Band minimum with Raman-type spin–orbit coupling, in a rectangular lattice with plane group p2mg

A spin-½ particle in the infinite plane has H = p² + 0.8 p₁σy + 0.3 σz + V, where p₁ and p₂ are the components of −i∇ along ∇x and across it (on the side of ∇y), and

V = −0.2 C₁ − 0.2 C₂
C₁ = cos y
C₂ = sin x sin 2y

The coordinates are the phases bᵢ·r of the cell's reciprocal basis, so ∇² = ∂x² + 0.5∂y², with energies in units of ħ²b₁²/2m. Reciprocal vectors G = (h, j) have integer entries, and |G|² = h² + 0.5j². Bound its least energy E₁ over all Bloch vectors.

Bounds are rounded outwards (lower ones down, upper ones up), and squared distances are rounded up. Percentages come from the printed numbers.

Term by term V ≥ −(0.2×1 + 0.2×1) = −0.4, and subdividing the cell proves V ≥ v = −0.353. First bound E₀, the least energy of p² + V, whose eigenfunction is positive and so fully symmetric.

function | t = p² | mean square
f₁ = 1 | 0 | 1
f₂ = cos y | 0.5 | 1/2
f₃ = sin x sin y | 1.5 | 1/4
f₄ = cos 2y | 2 | 1/2
f₅ = sin x sin 2y | 3 | 1/4
f₆ = sin x sin 3y | 5.5 | 1/4

C₁f₁ = f₂
C₂f₁ = f₅
Vf₁ = −0.2 f₂ − 0.2 f₅
C₁f₂ = (1/2) f₁ + (1/2) f₄
C₂f₂ = (1/2) f₃ + (1/2) f₆
Vf₂ = −0.1 f₁ − 0.1 f₃ − 0.1 f₄ − 0.1 f₆

Orthogonal to f₁ and f₂, p² + V ≥ t + v ≥ 1.5 − 0.353 = 1.147. So E = −0.042 is a lower bound if the Schur complement of p² + V − E on f₁ and f₂ is nonnegative. Each other function lowers that by at most the product of its couplings over t + v − E, which leaves [[a, b], [b, c]], with
a = 0.042 − 0.01/2.689 ≥ 0.0382
c = 0.271 − 0.0025/1.189 − 0.005/1.689 − 0.0025/5.189 ≥ 0.2654
b = −0.1
As a > 0 and ac ≥ b², E₀ ≥ −0.042. From above, f₁ + u f₂ has energy (−0.2 u + 0.25 u²)/(1 + 0.5 u²), and u = 0.37 gives E₀ ≤ −0.037. More functions give −0.0411 ≤ E₀ ≤ −0.0410.

Without V the least energy is min [p² − √(0.64 p² + 0.09)] = −0.300625, so E₁ ≥ −0.654. Multiplying the minimizing spinor plane wave by that eigenfunction gives E₁ ≤ E₀ − 0.300625 ≤ −0.341. Completing squares, H = (p₁ + 0.4σy)² + p₂² − 0.16 + 0.3σz + V. A gauge field, even a matrix one, can't bring the kinetic energy below that of the spinor's modulus, so this diamagnetic inequality gives E₁ ≥ E₀ − 0.16 − 0.3 ≥ −0.502. Or give a share s of p² to the spin terms and the rest to V, and add the two parts' least energies. These rows include the best of s = 0.1, 0.2, …, 0.9:

s | spin part ≥ | lattice part ≥ | E₁ ≥
0.5 | −0.391 | −0.073 | −0.464
0.7 | −0.328 | −0.102 | −0.430
0.9 | −0.305 | −0.166 | −0.471

V's symmetries, with the spin turned to match and time reversed for each reflection, leave 1/4 of the zone, a quadrilateral with corners Γ = (0, 0), Y = (0, 1/2), X = (1/2, 0) and S = (1/2, 1/2). Keep 86 spinor waves, and use H ≥ p² − 0.8 |p| − 0.653 on the rest, with |p| ≥ |G| − max |k|, in a Schur complement at energy 0.4, to get a lower matrix. Cut the domain into cells, and let μ be the lower matrix's least eigenvalue at k, which is at most the lowest band there. For any point c, μ − |k − c|² is concave in k, so its least value at the corners bounds the whole cell. With rounded entries, eight triangles give E₁ ≥ −0.357:

corners | μ there | c | squared distance to c | least difference
Γ, (0, 1/4), (1/4, 1/4) | −0.342, −0.320, −0.318 | (0.09, 0.09) | 0.013, 0.021, 0.039 | −0.357
Γ, (1/8, 0), (1/8, 1/8) | −0.342, −0.342, −0.337 | (0.06, 0.02) | 0.004, 0.005, 0.010 | −0.347
(0, 1/4), Y, (1/4, 1/4) | −0.320, −0.289, −0.318 | (0.12, 0.25) | 0.015, 0.046, 0.017 | −0.335
(1/8, 0), (1/4, 0), (1/8, 1/8) | −0.342, −0.340, −0.337 | (0.18, 0.02) | 0.004, 0.006, 0.009 | −0.346
(1/8, 1/8), (1/4, 0), (1/4, 1/4) | −0.337, −0.340, −0.318 | (0.2, 0.05) | 0.009, 0.004, 0.023 | −0.346
(1/4, 0), X, (1/4, 1/4) | −0.340, −0.292, −0.318 | (0.28, 0.04) | 0.002, 0.050, 0.023 | −0.342
(1/4, 1/4), Y, S | −0.318, −0.289, −0.239 | (0.2, 0.41) | 0.016, 0.045, 0.095 | −0.334
(1/4, 1/4), X, S | −0.318, −0.292, −0.239 | (0.34, 0.16) | 0.013, 0.039, 0.084 | −0.331

Ritz's value at about (0.137, 0), found by the bisection below, gives E₁ ≤ −0.341879. The slack is the distance to the best upper bound, as a share of E₀ − E₁ ≈ 0.301. Now bisect the worst cell repeatedly, each half keeping its parent's bound if that is better. Here the corner values and distances aren't rounded.

method | E₁ ≥ | slack | time
diamagnetic | −0.502 | 53% | –
sharing, s = 0.7 | −0.430 | 29% | –
two triangles | −0.392 | 17% | 12 ms
eight triangles | −0.355 | 4.4% | 71 ms
30 triangles | −0.34210 | 0.073% | 0.3 s
120 triangles | −0.341881 | 0.00066% | 1.3 s

So −0.341881 ≤ E₁ ≤ −0.341879. At Γ the band is at least −0.34129, so the minimum isn't there. The spin terms gain between 1.00 and 1.01 times what they do without V. At other couplings:

spin–orbit terms times | E₀ − E₁ | without V | a near-best k
0.5 | [0.300, 0.301] | 0.300 | (0, 0)
1 | [0.300, 0.301] | 0.301 | (0.14, 0)
1.5 | [0.422, 0.423] | 0.423 | (0.46, 0)